Bounds on the lowest ²Σu⁺ and ⁴Σu⁺ levels of B₂⁷⁺ at R = 1.25 bohr

Three electrons move in the continuum around fixed nuclei: B(1) and B(2) are a distance R apart, where R = 1.25. In atomic units Ĥ = h₁ + h₂ + h₃ + 1/r₁₂ + 1/r₁₃ + 1/r₂₃, with h = −∇²/2 − 5/r_B(1) − 5/r_B(2). Energies omit the nuclear repulsion, 25/1.25 = 20. The point group is D∞h, of whose rotations about the z axis only multiples of 45° are used to sort the states. In each of the sectors ²Σu⁺ (transforming like z) and ⁴Σu⁺, the levels are E₀ ≤ E₁ ≤ …, with each multiplet counted once. Enclose E₀.

Bounds are rounded outwards (lower ones and ρ down, upper ones up). Percentage gaps come from the printed numbers.

The simplest bound unites the centres. With the hydrogen-like g_A = −∇²/2 − 10/r_A, h = (1/2)g_B(1) + (1/2)g_B(2), so dropping the repulsion and filling each g's shells gives at least −112.5 for doublets (1s² 2s) and −75 for quartets (1s 2s 2p). The states of h below −2.53 are counted by the eigenvalues above 1 of its Birman–Schwinger kernel. Expanding that in 1300 Sturmians, with a bound on the rest, shows that eigenvalue number 28 is at most 0.972, so there are only 27: 5×σg + 4×σu + 3×πu + 2×πg + 2×δg + δu + φu. Gaussian orbitals |i⟩ approximate those, and πu + 2×σg + 2×σu + πg more allow for correlation. Bounds on their residuals prove h ≥ Σ eᵢ|i⟩⟨i| − 2.53(1 − P), where P projects on all 35. These are the main ones used below, with their radius about the centre of charge and their e:

orbital | √⟨r²⟩ | e
1σg | 0.683 | −16.753
1σu | 0.707 | −16.319
2σg | 0.765 | −7.808
1πu | 0.965 | −7.290
3σg | 1.4 | −6.093
1πg | 1.2 | −5.668
2σu | 1.5 | −5.636
1δg | 1.5 | −4.358
4σg | 1.8 | −3.881
5σg | 2.4 | −3.308

Without repulsion a configuration has its bare energy, the sum of its e. Bazley's projection restores part of the repulsion: by Cauchy–Schwarz, 1/r₁₂ is at least the operator that is (Q r₁₂ Q)⁻¹ on a set Q of orbital pairs and 0 elsewhere. One use of it is to split Ĥ into pairs, as half the sum of hᵢ + hⱼ + 2/rᵢⱼ. Each term is then above −31.430 (³Σu⁺) as a triplet and −31.483 (¹Σg⁺) as a singlet. That gives (3/4)(−31.430 − 31.483) ≥ −47.185 for doublets, which have on average 3/2 pairs of each kind, and (3/2)(−31.430) ≥ −47.145 for quartets, whose three pairs are all triplets. With the three projected repulsions kept together, a state with an electron outside P is only known to lie above the other two electrons' bound plus that electron's −2.53. That is a ceiling on the bounds, at −32.349 − 2.53 = −34.879 for doublets and −32.248 − 2.53 = −34.778 for quartets. With all pairs in Q, the sectors with the lowest bounds are:

sector | lowest configuration | bare | configurations | E₀ ≥
²Σu⁺ | (1σg)² 1σu | −16.753 − 16.753 − 16.319 = −49.825 | 840 | −45.527
²Σg⁺ | 1σg (1σu)² | −16.753 − 16.319 − 16.319 = −49.391 | 847 | −45.041
²Πu | (1σg)² 1πu | −16.753 − 16.753 − 7.290 = −40.796 | 1189 | −37.622
²Πg | 1σg 1σu 1πu | −16.753 − 16.319 − 7.290 = −40.362 | 1175 | −37.453
²Δg | (1σg)² 1δg | −16.753 − 16.753 − 4.358 = −37.864 | 886 | −35.358
⁴Σu⁺ | 1σg 1σu 2σg | −16.753 − 16.319 − 7.808 = −40.880 | 347 | −37.773
⁴Πg | 1σg 1σu 1πu | −16.753 − 16.319 − 7.290 = −40.362 | 556 | −37.547
⁴Σg⁺ | 1σg 1σu 2σu | −16.753 − 16.319 − 5.636 = −38.708 | 335 | −36.312
⁴Πu | 1σg 1σu 1πg | −16.753 − 16.319 − 5.668 = −38.740 | 546 | −36.124
⁴Δu | 1σg 1σu 1δg | −16.753 − 16.319 − 4.358 = −37.430 | 403 | −35.259

The next bare energies in ²Σu⁺ are 1σg 1σu 2σg at −40.880, 1σg 1σu 3σg at −39.165 and (1σg)² 2σu at −39.142. The next bare energies in ⁴Σu⁺ are 1σg 1σu 3σg at −39.165, 1σg 1σu 4σg at −36.953 and 1σg 1σu 5σg at −36.380. With Q limited to pairs of the lowest orbitals (17 s in all), the ceiling and the first two levels' bounds are:

orbitals | ²Σu⁺ ceiling | E₀ ≥ | E₁ ≥ | ⁴Σu⁺ ceiling | E₀ ≥ | E₁ ≥
2 | −34.924 | −45.957 | −40.095 | −34.816 | −40.095 | −38.380
3 | −34.919 | −45.900 | −38.366 | −34.802 | −38.366 | −38.021
5 | −34.917 | −45.896 | −38.366 | −34.802 | −38.366 | −38.021
8 | −34.905 | −45.857 | −38.012 | −34.795 | −38.008 | −36.943
12 | −34.905 | −45.817 | −37.801 | −34.792 | −37.970 | −36.820
18 | −34.901 | −45.801 | −37.737 | −34.790 | −37.923 | −36.786
27 | −34.900 | −45.792 | −37.734 | −34.789 | −37.919 | −36.776
31 | −34.891 | −45.702 | −37.538 | −34.784 | −37.805 | −36.755
35 | −34.879 | −45.527 | −37.498 | −34.778 | −37.773 | −36.699

For a normalized ψ of K symmetrized correlated Gaussians, λ = ⟨Ĥ⟩ is an upper bound and r = (Ĥ − λ)ψ is the residual. If λ < ρ ≤ E₁, then (Ĥ − E₀)(Ĥ − ρ) ≥ 0, which gives Temple's E₀ ≥ λ − ‖r‖²/(ρ − λ). Even with half its kinetic energy, h is certified to stay above −33. So with T the electrons' kinetic energy and any s > 0, Ĥ + c ≥ (T + s)/2 for c = 99 + s/2. Dividing the product by Ĥ + c discounts the residual's short wavelengths, and gives the weighted bound E₀ ≥ λ − μ(ρ + c)/(ρ − λ) for a certified μ ≥ 2⟨r|(T + s)⁻¹|r⟩. Both norms are rounded up far enough to cover the rounding of λ.

²Σu⁺ has ρ = −37.5, s = 20 and c = 109:

K | λ | ‖r‖² | μ | Temple's bound | weighted bound | seconds
4 | −44.586 | 374 | 1.14 | −97.4 | −56.089 | 0.2
8 | −45.070 | 269 | 0.322 | −80.7 | −48.112 | 0.5
16 | −45.194 | 161 | 0.0759 | −66.2 | −45.900 | 1.2
32 | −45.224 | 68.3 | 0.0160 | −54.07 | −45.373 | 3.1
64 | −45.2299 | 38.1 | 0.00288 | −50.16 | −45.2566 | 12
128 | −45.23100 | 17.5 | 0.000460 | −47.50 | −45.23526 | 50
256 | −45.231164 | 7.97 | 8.21×10⁻⁵ | −46.27 | −45.231924 | 200

In the last row ρ − λ = 7.731164, so the weighted bound subtracts 8.21×10⁻⁵·71.5/7.731164 ≤ 0.000760.

⁴Σu⁺ has ρ = −36.7, s = 20 and c = 109:

K | λ | ‖r‖² | μ | Temple's bound | weighted bound | seconds
4 | −37.169 | 264 | 0.643 | −600.1 | −136.293 | 0.3
8 | −37.495 | 184 | 0.262 | −269.0 | −61.323 | 0.8
16 | −37.648 | 117 | 0.112 | −161.1 | −46.190 | 1.7
32 | −37.695 | 66.1 | 0.0232 | −104.2 | −39.381 | 4.9
64 | −37.705 | 37.6 | 0.00559 | −75.2 | −38.108 | 15
128 | −37.7075 | 17.0 | 0.000937 | −54.6 | −37.7748 | 54
256 | −37.7078 | 11.5 | 0.000218 | −49.2 | −37.7235 | 190

In the last row ρ − λ = 1.0078, so the weighted bound subtracts 0.000218·72.3/1.0078 ≤ 0.0157.

Here are the lower bounds together. In brackets is each one's gap to the best upper bound, relative to the ionization energy (the ion's ground energy, from a separate trial function, less this level's upper bound: −32.326 + 45.231 = 12.905 for ²Σu⁺) and the mean electron repulsion (3.059 for ⁴Σu⁺).

method | ²Σu⁺ | ⁴Σu⁺
united centres | −112.5 (521%) | −75 (1219%)
bare | −49.825 (36%) | −40.880 (104%)
pairs | −47.185 (15%) | −47.145 (309%)
Bazley, 35 orbitals | −45.527 (2.3%) | −37.773 (2.1%)
Temple | −46.27 (8.0%) | −49.2 (376%)
weighted | −45.231924 (0.0059%) | −37.7235 (0.51%)
E₀ ∈ | [−45.231924, −45.231164] | [−37.7235, −37.7078]

⁴Σu⁺ − ²Σu⁺ is in [7.507664, 7.524124], and the first row whose bound on ⁴Σu⁺ proves that order is "bare". Adding 20 for the centres puts ²Σu⁺ above −25.232, at least 9.240 above separated ground-state B³⁺ + B⁴⁺ (at most −(5 − 5/16)² − 25/2 ≤ −34.472, by a screened 1s² trial function). The lowest doublet is ²Σu⁺, as the same methods give ²Σg⁺ ≥ −45.041, ²Πu ≥ −37.622, ²Πg ≥ −37.453 and at least −35.358 in every other sector. The lowest quartet is ⁴Σu⁺, as the same methods give ⁴Πg ≥ −37.547, ⁴Σg⁺ ≥ −36.312, ⁴Πu ≥ −36.124 and at least −35.259 in every other sector. The last trial functions have these means, which are not bounds (Σ runs over the electrons or their pairs, and equivalent centres are averaged):

state | kinetic energy | r₁₂ | Σ1/rᵢⱼ | Σ1/r_B(1)
²Σu⁺ | 33.727 | 1.01 | 4.421 | 8.338
⁴Σu⁺ | 31.068 | 1.13 | 3.059 | 7.183